Cutting an open chain of 13 sites into fragments: lower bounds in the attractive Hubbard model

The 13 sites have one orbital each, and the 12 bonds are 1–2–…–13. The Hamiltonian is H = −t Σ hᵢⱼ + U Σ nᵢ↑nᵢ↓, where hᵢⱼ = Σσ (c†ᵢσ cⱼσ + h.c.) hops along a bond. Here t = 1 and U = −6, so energies are in units of t.

We bound E₀, the lowest energy of this finite lattice model with 11 electrons, using interacting pieces of at most four sites.

Bounds are rounded outwards (lower ones down, upper ones up). Gaps and percentages come from the printed numbers.

From above, the best determinant found gives −34.724 and a matrix-product state of bond dimension 200 gives E₀ ≤ −36.483, with a hopping energy of −10.2. For a lower bound, put xᵢ = nᵢ − 1 and qᵢ = xᵢ²/2. Since Σxᵢ = −2, the on-site terms equal −6Σqᵢ + 6, and any multiple μ(Σxᵢ + 2) can be subtracted. If H is cut into pieces, E₀ is at least the sum of their lowest eigenvalues, each taken over all electron numbers N and spins S (Anderson's bound).

Start with the stars (a site and its neighbours). A piece that lies inside a larger one is dropped. Each term is shared equally among those of the 11 pieces that contain it. Here μ = 0, which leaves a constant of 6. Like pieces share a row.

piece | how many | N, S | energy ≥
−h₁₂ − (1/2)h₂₃ − 6q₁ − 3q₂ − 2q₃ | 2 | 2, 0 or 4, 0 | −6.3765
−(1/2)(h₂₃ + h₃₄) − 3q₂ − 2(q₃ + q₄) | 2 | 2, 0 or 4, 0 | −4.0712
−(1/2)(h₃₄ + h₄₅) − 2(q₃ + q₄ + q₅) | 7 | 2, 0 or 4, 0 | −3.6181

So E₀ ≥ 6 − 2×6.3765 − 2×4.0712 − 7×3.6181 = −40.2221. The pieces' ground states disagree: ⟨h₂₃⟩ is 0.57 in {1, 2, 3} but 0.83 in {2, 3, 4} (the symmetry-averaged trial state has 0.76), and ⟨q₃⟩ is 0.411 in {2, 3, 4} but 0.475 in {1, 2, 3} (the trial state has 0.420). Moving a little of a term to the piece where it contributes the higher energy raises the sum.

The next table tunes the shares, then adds a free-electron piece that spans the whole graph (its minimum is −Σ|one-electron levels|), and then lets overlapping pieces trade terms Sᵢ·Sⱼ, xᵢxⱼ and longer hops that cancel in the sum. Each entry has its own tuned μ.

pieces | how many | sites in each | equal | tuned | free piece | trades | gap/hopping energy | seconds
bonds | 12 | 2 | −43.57 | −43.09 | −42.84 | −42.84 | 62% | 0.5
stars | 11 | 3 | −40.23 | −39.10 | −39.10 | −39.08 | 25% | 0.7
connected sets of four | 10 | 4 | −39.63 | −38.43 | −38.43 | −38.41 | 19% | 1.2

For the connected sets of four, the three steps remove 38%, 0% and 1% of the equal shares' gap.

Here is a whole certificate on the connected sets of four, with the shares from the column “tuned” rounded. Here μ = −0.2, which leaves a constant of 6.4. Two pieces are left with no terms. Copies are images under the symmetry (1↔13, 2↔12, 3↔11, 4↔10, 5↔9, 6↔8). A piece's slack is its mean in the symmetry-averaged trial state less its bound.

piece | copies | N, S | energy ≥ | slack
−(h₁₂ + h₂₃) − 0.55h₃₄ − 6(q₁ + q₂) − 5.85q₃ + 0.15q₄ + 0.2(x₁ + x₂) + 0.1(x₃ + x₄) | 2 | 2, 0 | −10.104 | 0.217
−0.45(h₃₄ + h₅₆) − 0.85h₄₅ − 0.15q₃ − 5.9q₄ − 4.5q₅ − 0.4q₆ + 0.1(x₃ + x₄ + x₅) + 0.05x₆ | 2 | 2, 0 | −6.321 | 0.358
−0.15(h₄₅ + h₆₇) − 0.3h₅₆ − 0.25q₄ − 1.55q₅ − 1.8q₆ + 0.05q₇ + 0.05(x₅ + x₆) | 2 | 4, 0 | −2.083 | 0.149
−0.25h₅₆ − 0.55h₆₇ − 0.3h₇₈ + 0.05q₅ − 3.35q₆ − 3.05q₇ − 0.45q₈ + 0.05(x₅ + x₆ + x₈) + 0.1x₇ | 2 | 2, 0 | −3.956 | 0.298

So E₀ ≥ 6.4 − 2×10.104 − 2×6.321 − 2×2.083 − 2×3.956 = −38.528. The slacks of all copies add up to 2.044, which is this certificate's gap up to rounding, and 35% of that lies in the piece on {3, 4, 5, 6} and its image. The best entry in the table of all the cuts gives −38.41 ≤ E₀ ≤ −36.483.